Young-diagram inequalities for the SU(4) ladder with columnar dimerization

For each n ∈ ℤ, the sites aₙ, bₙ, cₙ and dₙ have four states (colours), P swaps two sites, and

H = Σₙ [2 [P(aₙ, cₙ) + P(bₙ, dₙ)] + P(cₙ, aₙ₊₁) + P(dₙ, bₙ₊₁) + 4 [P(aₙ, bₙ) + P(cₙ, dₙ)]].

Bound the ground-state energy per cell, e, in exact rationals.

Bounds and percentage ranges are rounded outwards (lower ends down, upper ends up), but values after ≈ are rounded to the nearest. The gap and percentages come from the printed bounds.

Averaged over n, let x = ⟨P(aₙ, cₙ) + P(bₙ, dₙ)⟩/2, y = ⟨P(cₙ, aₙ₊₁) + P(dₙ, bₙ₊₁)⟩/2 and z = ⟨P(aₙ, bₙ) + P(cₙ, dₙ)⟩/2, so that e = 4x + 2y + 8z. A block here is two groups of sites, with one coupling inside each and one between them. The sum P(A) of all swaps in a group equals Σ(column − row) over the boxes of its Young diagram, which has at most four rows and is written by row lengths. The swaps across are P(A; B) = P(A ∪ B) − P(A) − P(B), and α⊗β → γ gives the diagrams of A, B and A ∪ B. A block's lowest level, averaged over its images under the lattice's symmetries, is a linear inequality on the means, and a linear program combines these.

Single bonds give x ≥ −1, y ≥ −1 and z ≥ −1, so e ≥ −4 − 2 − 8 = −14. Such blocks of three, four, five or six gain nothing in x, y and z alone.

Bring in the uncoupled p = ⟨P(aₙ, dₙ) + P(bₙ, cₙ)⟩/2, which must cancel in the end:
- P(a₁, b₁, d₁, a₂; c₁) is least for [211]⊗[1] → [2111], at −5 + 2 = −3, so x + y + z + p ≥ −3.
- 2P(b₁, c₁; a₁) − P(b₁, c₁) is least for [11]⊗[1] → [111], at 2(−3 + 1) − (−1) = −3, tied with [2]⊗[1] → [21], so 2x + 2z − p ≥ −3.
Then e = (4/3)(x + y + z + p) + (4/3)(2x + 2z − p) + (2/3)y + 4z ≥ −4 − 4 − 2/3 − 4 = −38/3 ≈ −12.6667. An optimal point is x = −2/3, y = −1, z = −1, p = −1/3.

Bring in the uncoupled q = ⟨P(cₙ, bₙ₊₁) + P(dₙ, aₙ₊₁)⟩/2, which must cancel in the end:
- P(a₁, b₁, a₂, b₂; c₁, d₁) is least for [211]⊗[2] → [2211], at −5 + 2 − 1 = −4, tied with [22]⊗[11] → [2211], [22]⊗[2] → [222] and [31]⊗[11] → [3111], so x + y + p + q ≥ −2.
- 2P(d₁, a₂; c₁) − P(d₁, a₂) is least for [11]⊗[1] → [111], at 2(−3 + 1) − (−1) = −3, tied with [2]⊗[1] → [21], so 2y + 2z − q ≥ −3.
Then e = (x + y + z + p) + (1/3)(x + y + p + q) + (4/3)(2x + 2z − p) + (1/3)(2y + 2z − q) + (11/3)z ≥ −3 − 2/3 − 4 − 1 − 11/3 = −37/3 ≈ −12.3333. An optimal point is x = −5/6, y = −1/2, z = −1, p = −2/3, q = 0.

All two-group blocks of up to six among seven consecutive sites (ordered a₁, b₁, c₁, d₁, a₂, …), with 11 unknowns, give e ≥ −109/9 ≈ −12.1111 from 7 inequalities, a separate certificate that is not printed. The uncoupled p and q were picked with hindsight, by trying subsets of the means in this program's certificate.

From above, take products of antisymmetrized blocks. A swap is −1 inside one, and between blocks its mean is the chance of equal colours. Periods of 1, 2 and 3 cells were searched.
- Single sites, repeated every cell: give colour 1 to a₁, d₁ and colour 2 to b₁, c₁. Then x = 0, y = 0 and z = 0, so e ≤ 0.
- Pairs, repeated every cell: antisymmetrize a₁b₁ in colours {1, 2} and c₁d₁ in colours {3, 4}. Then x = 0, y = 0 and z = −1, so e ≤ −8.
- Up to four sites, repeated every cell: antisymmetrize a₁b₁c₁d₁ in a singlet. Then x = −1, y = 1/4 and z = −1, so e ≤ −23/2 = −11.5.

Numerically, weighted clusters of 8 sites certify e ≥ −11.714 (0.3 s for the best cluster tried), and a matrix-product state of bond dimension 32 certifies e ≤ −11.637 (6 s). The gap between the rational bounds −109/9 (from all two-group blocks) and −23/2 is 0.611, about 4.0% of the best upper bound's depth below the infinite-temperature energy of 3.5. By the numerical bounds, the rational lower bound's own error is 64 to 78% of that gap.

The matrix-product state has x = −0.983, y = 0.112, z = −0.991, p = −0.982 and q = 0.270 (uncertified). Its excess over −37/3 is the sum of each inequality's slack times its multiplier:

inequality | slack | multiplier | product
x + y + z + p ≥ −3 | 0.156 | 1 | 0.156
x + y + p + q ≥ −2 | 0.417 | 1/3 | 0.139
2x + 2z − p ≥ −3 | 0.034 | 4/3 | 0.045
2y + 2z − q ≥ −3 | 0.972 | 1/3 | 0.324
z ≥ −1 | 0.009 | 11/3 | 0.033

These products, from the rounded means, add up to 0.697.